Bosons with pair hopping on the hexagonal close-packed lattice at filling 1/2

Each site of the infinite hexagonal close-packed lattice holds any number of bosons, n = b†b. A site has 6 in-plane bonds and 6 interlayer bonds.
H = −Σ_in-plane K_ij − 2 Σ_interlayer K_ij + Σ u_i, with K_ij = b_i†b_j + (2/3)b_i†²b_j² + h.c. and u = 50n(n − 1).
Bound e, the lowest energy per site at mean density ⟨n⟩ = 1/2.

Bounds and percentage ranges are rounded outwards (lower ends down, upper ends up), and the tail's coefficients down. Gaps and other percentages come from the printed numbers.

Anderson's bound writes H as a sum of overlapping cluster Hamiltonians h, each at least its lowest level. Single bonds need no chemical potential here. Each h conserves N = Σ n, so small N can be diagonalized (levels at or near the minimum are rounded down, to certified floors). For the tail of large N, h is bounded by a sum of one-site floors, since K_ij ≤ κ_i + κ_j with κ = (1/3)n + (2/3)n².
An in-plane bond has h = −K₁₂ + (1/18)(u₁ + u₂). On |1, 1⟩, |2, 0⟩ (symmetrized) it is [0, −2; −2, 38/9]. For N = 0…2 the lowest levels are 0, −1.0001, −0.797. For whole n the floor is (19/9)n² − (28/9)n ≥ 3n − 4 on each end, so h ≥ 3N − 8, which is at least 1 from N = 3 on.
An interlayer bond has 2 times the h of an in-plane bond.
So e ≥ 3 × (−1.0001) + 3 × (−2.0002) ≥ −9.001.

For the star of bonds around a site, let h be 0.51u + 2.06n at the centre, plus the mean of 0.16u + 0.58n − 3K over its 6 in-plane neighbours, plus the mean of 0.33u + 1.31n − 6K over its 6 interlayer neighbours. For N = 0…9 the lowest levels are 0, −1.767, −2.677, −3.263, −3.649, −3.887, −4.0003, −3.9996, −3.884, −3.642, and none is below −3.250 from there to N = 19. For whole n the floor is 19.5n² − 26.44n ≥ 3n − 9.94 on the centre, n² − (421/300)n ≥ 3n − 721/150 on each of 6 tips and (25/12)n² − 2.865n ≥ 3n − 3.7817 on each of 6 tips, so h ≥ 3N − 61.4702, which is at least −1.4702 from N = 20 on. The stars add up to H with u replaced by u + 3.95n, so e ≥ −1.975 − 4.0003 ≥ −5.976.

Trial states bound e from above. The best Gutzwiller product of one-site states that was found has probabilities P(0), P(1), … ≈ 0.512, 0.476, 0.012, <0.001, … with |⟨b⟩| = 0.60. From its unrounded amplitudes, on-site energy 1.2134 and hopping −6.7198 give e ≤ −5.506. Products of clusters of 2 sites, holding 1/6 of the interlayer bonds, give −5.521. Those of 3 sites, holding 1/9 of the in-plane bonds and 2/9 of the interlayer bonds, give −5.529. Those of 4 sites, holding 1/12 of the in-plane bonds and 1/3 of the interlayer bonds, give −5.540.

In the table, a cluster's bonds first have equal weights within a class, each with its share of its ends. Then each u, n and bond gets its own weight. The chemical potential is optimized for every entry. Sectors up to the listed N are certified one by one, on symmetric states, which hold the lowest level by Perron–Frobenius. A 4-clique is four mutually bonded sites. Gaps from the reweighted bounds to −5.540 are relative to T = 6.74, the size of the hopping energy in the cluster product.
clusters | sites | N ≤ | states in the largest sector | e ≥ (equal) | e ≥ (reweighted) | gap | seconds
bonds | 2, 2 | 24 | 13 | −9.001 | −9.001 | 51% | 0.1
triangles | 3, 3, 3 | 5 | 12 | −7.145 | −7.076 | 23% | 0.2
4-cliques | 4 | 6 | 23 | −7.038 | −7.037 | 22% | 0.06
stars | 13 | 22 | 103823 | −5.978 | −5.975 | 6.5% | 110

For the stars, leaving the weights of n or of u unoptimized gives −5.976 or −5.976. With all weights free, also making equivalent sites agree on every P(n) up to n = 4 adds nothing visible. At the reweighted optimum (−5.975) the 13-site cluster has N = 6 and 7 with weights 0.50 and 0.50, and P(n) ≈ 0.511, 0.478, 0.011, <0.001, … on a site of degree 12, against 0.512, 0.477, 0.011, <0.001, … in the cluster product. Thus −5.975 ≤ e ≤ −5.540, and the Gutzwiller bound is too high by 0.50% to 7.0% of T.

With the hopping scaled by s, using reweighted 4-cliques:
s | e ≥ | Gutzwiller e ≤ | its largest |⟨b⟩|
1/4 | −1.568 | −1.178 | 0.52
1/2 | −3.268 | −2.475 | 0.55
3/4 | −5.094 | −3.911 | 0.57
5/4 | −9.087 | −7.275 | 0.63
As e is concave in s, the true hopping energy at s = 1 is at least (−9.087 + 5.54)/0.25 = −14.188 and at most (−5.54 + 1.568)/0.75 = −5.296.